Bosons with density-assisted hopping on the square-kagome lattice at filling 1

Each site of the infinite square-kagome lattice (a square array of squares of A sites, whose facing sides form triangles with a shared tip B) holds any number of bosons, n = b†b. An A site (2/3 of all) has 2 square bonds and 2 tip bonds, and a B site has 4 tip bonds.
H = −Σ_square K_ij − ¼ Σ_tip K_ij + Σ u_i, with K_ij = b_i†b_j + (2/3)b_i†(n_i + n_j)b_j + h.c. and u = 10n(n − 1).
Bound e, the lowest energy per site at mean density ⟨n⟩ = 1.

Bounds and percentage ranges are rounded outwards (lower ends down, upper ends up). Gaps and other percentages come from the printed numbers.

Anderson's bound writes H as a sum of overlapping cluster Hamiltonians h, each at least its lowest level. A chemical potential handles the density: replacing u by v = u − 9n shifts e by −9. Each h conserves N = Σ n, so small N can be diagonalized (levels at or near the minimum are rounded down, to certified floors). For the tail of large N, h is bounded by a sum of one-site floors, since K_ij ≤ κ_i + κ_j with κ = (1/3)n + (4/3)n².
A square bond has h = −K₁₂ + 0.4(v₁ + v₂). On |1, 1⟩, |2, 0⟩ (symmetrized) it is [−7.2, −10/3; −10/3, 0.8]. For N = 0…4 the lowest levels are 0, −4.6, −8.4069, −8.229, −5.836. For whole n the floor is (8/3)n² − (119/15)n ≥ 5n − 15.2 on each end, so h ≥ 5N − 30.4, which is at least −5.4 from N = 5 on.
A tip bond, from A to B, has h = −¼K₁₂ + 0.1v₁ + ¼v₂. On |0, 2⟩, |1, 1⟩, |2, 0⟩ it is [1/2, −(5/12)√2, 0; −(5/12)√2, −3.15, −(5/12)√2; 0, −(5/12)√2, 0.2]. For N = 0…3 the lowest levels are 0, −2.295, −3.3386, −2.806. For whole n the floor is (2/3)n² − (119/60)n ≥ 2n − 5.95 on A and (13/6)n² − (29/6)n ≥ 2n − 5 on B, so h ≥ 2N − 10.95, which is at least −2.95 from N = 4 on.
So e ≥ 9 + 2/3 × (−8.4069) + 4/3 × (−3.3386) ≥ −1.057.

For the star of bonds around an A site, let h be 0.71u − 4.54n at the centre, plus the mean of 0.25u + 0.13n − K over its 2 square neighbours, plus the mean of 0.21u − 0.16n − 0.29K over its 2 tip neighbours. For N = 0…8 the lowest levels are 0, −4.655, −5.071, −5.296, −5.4131, −5.4135, −4.355, −2.871, −1.091. For whole n the floor is 5.38n² − 12.07n ≥ 1.5n − 8.19 on the centre, (7/12)n² − (811/600)n ≥ 1.5n − 3.37 on each of 2 tips and (257/300)n² − (707/600)n ≥ 1.5n − 1.93 on each of 2 tips, so h ≥ 1.5N − 18.79, which is at least −5.29 from N = 9 on.
For the star of bonds around a B site, let h be 0.58u − 4.1n at the centre, plus the mean of 0.08u − 0.02n − 0.42K over its 4 tip neighbours. For N = 0…7 the lowest levels are 0, −4.111, −4.167, −4.208, −4.2296, −4.226, −4.012, −3.749, and none is below −3.435 from there to N = 18. For whole n the floor is 5.24n² − 10.04n ≥ 0.3n − 5.1 on the centre and 0.06n² − 0.24n ≥ 0.3n − 1.2 on each of 4 tips, so h ≥ 0.3N − 9.9, which is at least −4.2 from N = 19 on.
The stars add up to H with u replaced by u − 4.42n, so e ≥ 4.42 + 2/3 × (−5.4135) + 1/3 × (−4.2296) ≥ −0.599.

Trial states bound e from above. The best Gutzwiller product of one-site states that was found has probabilities P(0), P(1), … ≈ 0.048, 0.903, 0.048, 0.001, <0.001, … with |⟨b⟩| = 0.51 on A, and 0.014, 0.975, 0.011, <0.001, … with |⟨b⟩| = 0.26 on B. From its unrounded amplitudes, on-site energy 0.7423 and hopping −0.7988 give e ≤ −0.056. Products of clusters of 2 and 1 sites, holding 1/2 of the square bonds, give −0.184. Those of 3 sites, holding 1/2 of the square bonds and 1/2 of the tip bonds, give −0.215. Those of 4 and 1 sites, holding all the square bonds, give −0.408.

In the table, a cluster's bonds first have equal weights within a class, each with its share of its ends. Then each u, n and bond gets its own weight. The chemical potential is optimized for every entry. Sectors up to the listed N (lower for a row's smaller clusters) are certified one by one, on symmetric states, which hold the lowest level by Perron–Frobenius. A star's rim is the bonds among its tips. 'With all neighbours' adds every adjacent site, and all bonds among them. An asterisk means that the tail's floor is reached, so a higher N could do better. Gaps from the reweighted bounds to −0.408 are relative to T = 0.880, the size of the hopping energy in the cluster product.
clusters | sites | N ≤ | states in the largest sector | e ≥ (equal) | e ≥ (reweighted) | gap | seconds
bonds | 2, 2 | 24 | 25 | −1.056 | −1.016 | 69% | 0.3
triangles | 3 | 8 | 25 | −0.851 | −0.851 | 50% | 0.07
4-rings + tip bonds | 4, 2 | 21 | 286 | −0.783 | −0.746* | 38% | 1
stars | 5, 5 | 26 | 7840 | −0.671 | −0.596* | 21% | 12
stars with their rims | 5, 5 | 26 | 13755 | −0.717 | −0.594* | 21% | 15
bonds with all neighbours | 7, 7 | 17 | 57882 | −0.598 | −0.527* | 14% | 160

For the bonds with all neighbours, leaving the weights of n, of u or of the bonds unoptimized gives −0.548, −0.589 or −0.587. With all weights free, also making equivalent sites agree on every P(n) up to n = 4 is inconclusive, as that search ended with a weaker bound. Thus −0.527 ≤ e ≤ −0.408, and the Gutzwiller bound is too high by 40% to 54% of T.

With the hopping scaled by s, using reweighted 4-rings + tip bonds:
s | e ≥ | Gutzwiller e ≤ | its largest |⟨b⟩|
1/4 | −0.046 | 0.000 | 0
1/2 | −0.183 | 0.000 | 0
3/4 | −0.415 | 0.000 | 0
5/4 | −1.182 (limited by the tail) | −0.390 | 0.74
As e is concave in s, the true hopping energy at s = 1 is at least (−1.182 + 0.408)/0.25 = −3.096 and at most (−0.408 + 0.046)/0.75 < −0.482.